Moment hierarchy for the mixed-field Ising antiferromagnet on the frustrated bilayer anisotropic triangular lattice, J = (0.5, 0.5, 0.2, 1, 1), g = 5, h = 2.5

Spins 1/2 with Pauli matrices X, Y, Z sit on the infinite frustrated bilayer anisotropic triangular lattice. Its 2D cell has two sites (A1, A2), and A1(0,1) is A1 shifted by (0,1) cells. Each cell's 13 bonds form five classes of equivalent bonds:
class 1, J₁ = 0.5: A1–A1(0,1), A1–A1(1,−1), A2–A2(0,1), A2–A2(1,−1) (in a layer, making separate nets)
class 2, J₂ = 0.5: A1–A1(1,0), A2–A2(1,0) (in a layer, making chains)
class 3, J₃ = 0.2: A1–A2 (rungs, making dimers)
class 4, J₄ = 1: A1–A2(0,1), A1–A2(0,−1), A1–A2(1,−1), A1–A2(−1,1) (diagonals between the layers, making separate nets)
class 5, J₅ = 1: A1–A2(1,0), A1–A2(−1,0) (diagonals between the layers, making chains)
At these couplings classes 1 and 2 are also equivalent to each other, as are 4 and 5, but only symmetries that keep each class are used.
H = Σ J ZᵢZⱼ − h Σ Xᵢ − g Σ Zᵢ counts each bond once, with g = 5 and h = 2.5. Bound the ground-state energy per site, e.

Bounds and proved ranges are rounded outwards (lower ends down, upper ends up), and a tiny safety margin can shift even round values. Gaps and percentages come from the printed numbers.

Let z₁, z₂, z₃, z₄, z₅ be the means of ⟨ZZ⟩ over each class, x that of ⟨X⟩ over the sites and m that of ⟨Z⟩ over the sites. Then e = z₁ + 0.5 z₂ + 0.1 z₃ + 2z₄ + z₅ − 2.5 x − 5m. Squares give a first bound. Products are symmetrized, so that anticommuting strings cancel, and a string outside H is bounded by ±1.
Call A1 site 0 and A1(0,1), A1(0,−1), A1(1,−1), A1(−1,1), A1(1,0), A1(−1,0), A2, A2(0,1), A2(0,−1), A2(1,−1), A2(−1,1), A2(1,0), A2(−1,0) sites 1 to 13, with T₁ = Z₀Z₁+Z₀Z₂+Z₀Z₃+Z₀Z₄, T₂ = Z₀Z₅+Z₀Z₆, T₃ = Z₀Z₇, T₄ = Z₀Z₈+Z₀Z₉+Z₀Z₁₀+Z₀Z₁₁, T₅ = Z₀Z₁₂+Z₀Z₁₃, T₆ = X₀ and T₇ = Z₀. For V = −1.51 − 0.08 T₁ − 0.08 T₂ + 0.02 T₃ − 0.18 T₄ − 0.18 T₅ + T₆ + 0.99 T₇,
  0 ≤ V² = 2.2801 + 0.2416 T₁ + 0.2416 T₂ − 0.0604 T₃ + 0.5436 T₄ + 0.5436 T₅ − 3.02 T₆ − 2.9898 T₇ + 0.0064 T₁² + 0.0128 T₁T₂ − 0.0032 T₁T₃ + 0.0288 T₁T₄ + 0.0288 T₁T₅ − 0.16 T₁T₆ − 0.1584 T₁T₇ + 0.0064 T₂² − 0.0032 T₂T₃ + 0.0288 T₂T₄ + 0.0288 T₂T₅ − 0.16 T₂T₆ − 0.1584 T₂T₇ + 0.0004 T₃² − 0.0072 T₃T₄ − 0.0072 T₃T₅ + 0.04 T₃T₆ + 0.0396 T₃T₇ + 0.0324 T₄² + 0.0648 T₄T₅ − 0.36 T₄T₆ − 0.3564 T₄T₇ + 0.0324 T₅² − 0.36 T₅T₆ − 0.3564 T₅T₇ + T₆² + 1.98 T₆T₇ + 0.9801 T₇².
On average T₁ = 4z₁, T₂ = 2z₂, T₃ = z₃, T₄ = 4z₄, T₅ = 2z₅, T₆ = x, T₇ = m, T₁² ≤ 12 + 4z₂, T₁T₂ ≤ 4 + 4z₁, T₁T₃ = 4z₄, T₁T₄ ≤ 8 + 4z₃ + 4z₅, T₁T₅ ≤ 4 + 4z₄, T₁T₆ = 0, T₁T₇ = 4m, T₂² ≤ 4, T₂T₃ = 2z₅, T₂T₄ ≤ 4 + 4z₄, T₂T₅ ≤ 2 + 2z₃, T₂T₆ = 0, T₂T₇ = 2m, T₃² = 1, T₃T₄ = 4z₁, T₃T₅ = 2z₂, T₃T₆ = 0, T₃T₇ = m, T₄² ≤ 12 + 4z₂, T₄T₅ ≤ 4 + 4z₁, T₄T₆ = 0, T₄T₇ = 4m, T₅² ≤ 4, T₅T₆ = 0, T₅T₇ = 2m, T₆² = 1, T₆T₇ = 0 and T₇² = 1, so 1.248 z₁ + 0.624 z₂ + 0.1124 z₃ + 2.392 z₄ + 1.196 z₅ − 3.02 x − 6.039 m ≥ −5.7102.
Multiplying by 0.8278 gives e ≥ −4.72691 + R, with the remainder R = −0.0331 z₁ − 0.01655 z₂ + 0.00696 z₃ + 0.01991 z₄ + 0.00996 z₅ − 0.00005 x − 0.00092 m (rounded away from zero). Since z₁ ≤ 1, z₂ ≤ 1, z₃ ≥ −1, z₄ ≥ −1, z₅ ≥ −1, x ≤ 1 and m ≤ 1, R ≥ −0.08745. So e ≥ −4.8144.

Any state bounds e from above. These repeat a unit along the given cell vectors, perhaps with commuting or disjoint gates on top, so that interval arithmetic can evaluate them on the infinite lattice.
optimized unit | repeated by | e ≤
six unentangled spins | (1,1) (1,−2) | −3.7770
six spins with 39 commuting gates exp(−iθSᶻSᶻ), one a bond, in local axes | (1,1) (1,−2) | −3.8043
one 16-site and one 8-site cluster | (3,0) (2,−4) | −3.7914
one 16-site and one 8-site cluster joined by six 4-site gates | (3,0) (2,−4) | −3.7995

The matrix ⟨P†Q⟩ over any list of operators is positive semidefinite in every state. A ground state averaged over symmetries keeps its energy, so entries can be equated under translations and 8 point operations, and many vanish or coincide by spin symmetries and time reversal. Optimizing over the remaining entries, or moments, is a semidefinite program, whose dual certificate is verified in interval arithmetic. The list is centred on A1, with 1 included, and reach is the sum of an operator's sites' distances from the centre, in bonds. For example, with A1, A1(0,1), A1(1,0), A2 as sites 0 to 3, the matrix's real part includes
P \ Q | Z₀ | Z₁ | Z₂ | Z₃ | iY₀
Z₀ | 1 | z₁ | z₂ | z₃ | x
Z₁ | z₁ | 1 | z₁ | z₄ | 0
Z₂ | z₂ | z₁ | 1 | z₅ | 0
Z₃ | z₃ | z₄ | z₅ | 1 | 0
iY₀ | x | 0 | 0 | 0 | 1

rung | operators added (how many) | moments | e ≥ | relative gap to −3.8043 | seconds
1 | X, Y, Z to reach 1 (42); H's own bond strings to reach 1 (13) | 105 | −3.9293 | 3.3% | <0.1
2 | H's own bond strings to reach 2 (55) | 231 | −3.9286 | 3.3% | 0.1
3 | other Pauli strings on bonds to reach 1 (104) | 742 | −3.8870 | 2.2% | 0.9
4 | X, Y, Z to reach 3 (222); H's own bond strings to reach 4 (187) | 4309 | −3.8317 | 0.72% | 40

Starting from rung 3's −3.8870, each group of operators is either dropped or extended by one shell, and the extensions' gains were used to choose rung 4:
operators | e ≥ if dropped | next reach (how many) | moments | e ≥ if extended
X, Y, Z | −3.9180 | 2 (114) | 1526 | −3.8426
H's own bond strings | −3.8977 | 3 (127) | 1626 | −3.8654
other Pauli strings on bonds | −3.9286 | not run | – | –
Dropping other Pauli strings on bonds costs most, 0.0416 or 50% of that rung's gap. Of the extensions that were run, that of X, Y, Z gains most, 0.0444 or 54% of that rung's gap.

Rung 4 raises the −4.8144 worked out above to −3.8317, with a separate certificate that isn't printed. So −3.8317 ≤ e ≤ −3.8043, which is 0.0273 to 0.0547 below the unentangled state's −3.7770. Diagonalizing 16 sites with periods (3,−1) (1,−3) gives an uncertified −3.7235, which the upper bound rules out for the infinite lattice. Minimizing and maximizing a mean under rung 3 and e ≤ −3.8043 bounds it too.
symmetry-averaged mean | rung 4, uncertified | best trial state | proved range
z₁ | −0.106 | −0.133 | −0.251 to 0.169
z₂ | −0.106 | −0.133 | −0.264 to 0.197
z₃ | 0.557 | 0.594 | not run
z₄ | −0.129 | −0.144 | not run
z₅ | −0.129 | −0.144 | not run
x | 0.654 | 0.620 | not run
m | 0.341 | 0.336 | 0.245 to 0.456
ZZ on A1–A1(1,1) (2 steps) | 0.543 | not run | 0.138 to 0.796
ZZ on A1–A1(1,−2) (2 steps) | 0.543 | not run | 0.094 to 0.803
ZZ on A1–A1(2,1) (3 steps) | −0.094 | not run | not run
ZZ on A1–A1(1,2) (3 steps) | −0.094 | not run | not run
ZZ on A1–A1(2,2) (4 steps) | 0.548 | not run | not run

At other values of g, rung 3 and a state with commuting gates, its repeating unit and angles chosen afresh for each row, give these bounds, beside some of the rung's uncertified means:
g | e ≥ | e ≤ | relative gap | m | ZZ on A1–A1(1,1)
2 | −3.1228 | −3.0311 | 3.0% | 0.16 | 0.49
3 | −3.3158 | −3.2353 | 2.5% | 0.23 | 0.53
4 | −3.5716 | −3.4944 | 2.2% | 0.29 | 0.55
6 | −4.2679 | −4.1725 | 2.3% | 0.42 | 0.50
7 | −4.7276 | −4.6499 | 1.7% | 0.50 | 0.46
9 | −5.9055 | −5.8828 | 0.39% | 0.67 | 0.52